Rydberg blockade on a 7×5 array, at detuning Δ = 4

35 atoms sit on a square grid of spacing 1:
  1  2  3  4  5
  6  7  8  9 10
 11 12 13 14 15
 16 17 18 19 20
 21 22 23 24 25
 26 27 28 29 30
 31 32 33 34 35
A radius of 1.6 blockades 106 pairs. No such pair may be doubly excited. In units of half the Rabi frequency, H = −Σ σˣᵢ − Δk on the allowed configurations, where k counts excited atoms and Δ = 4. Bound the lowest energy E₀.

Bounds, including those on Hψ/ψ, ⟨k⟩ and the cliques' levels, are rounded outwards (lower ones down, upper ones up). Widths come from the printed bounds.

Keeping the blockade only inside the cliques {1}, {2,3,8}, {4,5,9,10}, {6,7,11,12}, {13,14,18,19}, {15}, {16,17,21,22}, {20,24,25}, {23}, {26,31}, {27,28,32,33}, {29,30,34,35} enlarges the space, which can only lower the energy. Each clique is then a superatom whose drive grows as √size, with lowest level −(4 + √(16 + 4×4))/2 > −4.829, −(4 + √(16 + 4×3))/2 > −4.646, −(4 + √(16 + 4×2))/2 > −4.45 and −(4 + √(16 + 4×1))/2 > −4.237, so E₀ ≥ −6×4.829 − 2×4.646 − 4.45 − 3×4.237 = −55.427.

Off-diagonal elements are ≤ 0, so E₀ ≥ min Hψ/ψ for any ψ > 0 (Barta). The N(k) configurations with k excitations leave at most F(k) atoms free to be excited. Take ψ = 1.58ᵏ. Then Hψ/ψ (last column) is lowest for an excited set that leaves the most free:
k | N | such a set | its free atoms | F | −k/1.58 − 4k − 1.58F ≥
0 | 1 | {} | {1…35} | 35 | −55.3
1 | 35 | {1} | {3,4,5,8…35} | 31 | −53.62
2 | 489 | {1,3} | {5,10…35} | 27 | −51.93
3 | 3543 | {1,3,5} | {11…35} | 25 | −53.4
4 | 14,510 | {1,3,5,11} | {13,14,15,18…35} | 21 | −51.72
5 | 34,475 | {1,3,5,11,13} | {15,20…35} | 17 | −50.03
6 | 47,394 | {1,3,5,11,13,15} | {21…35} | 15 | −51.5
7 | 37,282 | {1,3,5,11,13,15,21} | {23,24,25,28…35} | 11 | −49.82
8 | 16,882 | {1,3,5,11,13,15,21,31} | {23,24,25,28,29,30,33,34,35} | 9 | −51.29
9 | 4378 | {1,3,5,11,13,15,21,23,25} | {31…35} | 5 | −49.6
10 | 619 | {1,3,5,11,13,15,21,23,25,31} | {33,34,35} | 3 | −51.07
11 | 42 | {1,3,5,11,13,15,21,23,25,31,33} | {35} | 1 | −52.55
12 | 1 | {1,3,5,11,13,15,21,23,25,31,33,35} | {} | 0 | −55.6
So this ψ gives E₀ ≥ −55.60. From above, ψ = 13ᵏ weights the rows by N×169ᵏ, mostly k = 10 (1.71%), k = 11 (19.55%) and k = 12 (78.67%). The unrounded weights give ⟨k⟩ ≥ 11.768, so E₀ ≤ −(4 + 2/13)⟨k⟩ ≤ −48.88.

Now let ψ be any function of k. Barta gives E₀ ≥ −51.82 if every ratio r(k) = ψ(k+1)/ψ(k) has F(k)r(k) ≤ 51.82 − 4k − k/r(k−1). Rounding each down:
  r(0) = 51.82/35 → 1.48
  r(1) = (51.82 − 4 − 1/1.48)/31 → 1.52
  r(2) = (51.82 − 8 − 2/1.52)/27 → 1.574
  r(3) = (51.82 − 12 − 3/1.574)/25 → 1.516
  r(4) = (51.82 − 16 − 4/1.516)/21 → 1.58
  r(5) = (51.82 − 20 − 5/1.58)/17 → 1.685
  r(6) = (51.82 − 24 − 6/1.685)/15 → 1.617
  r(7) = (51.82 − 28 − 7/1.617)/11 → 1.771
  r(8) = (51.82 − 32 − 8/1.771)/9 → 1.7
  r(9) = (51.82 − 36 − 9/1.7)/5 → 2.105
  r(10) = (51.82 − 40 − 10/2.105)/3 → 2.356
  r(11) = (51.82 − 44 − 11/2.356)/1 → 3.151
and finally 51.82 − 48 − 12/3.151 ≈ 0.012 ≥ 0. This is a tridiagonal eigenproblem with squared off-diagonals (k+1)F(k) = 35, 62, 81, 100, 105, 102, 105, 88, 81, 50, 33, 12. Rayleigh's upper bound replaces F(k) by its mean (k+1)N(k+1)/N(k), giving 35, 2²×489/35 ≈ 55.9, 3²×3543/489 ≈ 65.2, 4²×14510/3543 ≈ 65.5, 5²×34475/14510 ≈ 59.4, 6²×47394/34475 ≈ 49.5, 7²×37282/47394 ≈ 38.5, 8²×16882/37282 ≈ 29.0, 9²×4378/16882 ≈ 21.0, 10²×619/4378 ≈ 14.1, 11²×42/619 ≈ 8.21, 12²×1/42 ≈ 3.43.

Or each excited atom brings its own factor:
atoms | neighbours | factor | true occupation ≈
1, 5, 31, 35 | 1: {2,6,7} | 3.47 | 0.95
2, 4, 32, 34 | 2: {1,3,6,7,8} | 0.41 | 0.0002
3, 33 | 3: {2,4,7,8,9} | 3.47 | 0.95
6, 10, 26, 30 | 6: {1,2,7,11,12} | 0.58 | 0.0002
11, 15, 21, 25 | 11: {6,7,12,16,17} | 3.47 | 0.95
16, 20 | 16: {11,12,17,21,22} | 0.58 | 0.0002
7, 9, 27, 29 | 7: {1,2,3,6,8,11,12,13} | 0.22 | <0.0001
8, 28 | 8: {2,3,4,7,9,12,13,14} | 0.58 | 0.0002
12, 14, 22, 24 | 12: {6,7,8,11,13,16,17,18} | 0.41 | 0.0002
13, 23 | 13: {7,8,9,12,14,17,18,19} | 3.47 | 0.95
17, 19 | 17: {11,12,13,16,18,21,22,23} | 0.22 | <0.0001
18 | 18: {12,13,14,17,19,22,23,24} | 0.58 | 0.0002
Of the 159,651 configurations, none is worse than the first of these three:
  {6,8,10,16,18,20,26,28,30} excited, none free: −36 − 9/0.58 ≥ −51.518
  {2,4,12,14,22,24,32,34} excited, none free: −32 − 8/0.41 ≥ −51.513
  {2,4,11,13,15,22,24,32,34} excited, none free: −36 − 6/0.41 − 3/3.47 ≥ −51.499
So E₀ ≥ −51.518, against −55.60 with one factor.

Barta's and Rayleigh's bounds, each optimized separately, with parameters counted after symmetry and widths relative to the 2.8438 that driving provably gains below −48:
  ψ(k), from the two tridiagonal eigenvalues (12 parameters): [−51.8161, −48.8961], 103%
  a factor per excited atom (12 parameters, 1 s): [−51.4599, −50.8436], 22%
  × a function of k (23 parameters, 1 s): [−50.9494, −50.8436], 3.7%
  × a factor per free atom (34 parameters, 6 s): [−50.8466, −50.8438], 0.098%
  × pair factors at distance 2 in the blockade graph (73 parameters, 57 s): [−50.8453, −50.8438], 0.053%
  eigenvector (all 159,651 configurations, 0.5 s): [−50.8439, −50.8438]

Eigenvectors also give E₀ ≥ −48.0146 at Δ = 3.75 and −53.691 at 4.25. By concavity in Δ, the ground state's ⟨k⟩ lies between 4(50.8438 − 48.0146) = 11.3168 and 4(53.691 − 50.8438) = 11.3888. So a measurement finds the one maximum independent set with probability ≥ ⟨k⟩ − 11 ≥ 0.3168 (numerically 0.52).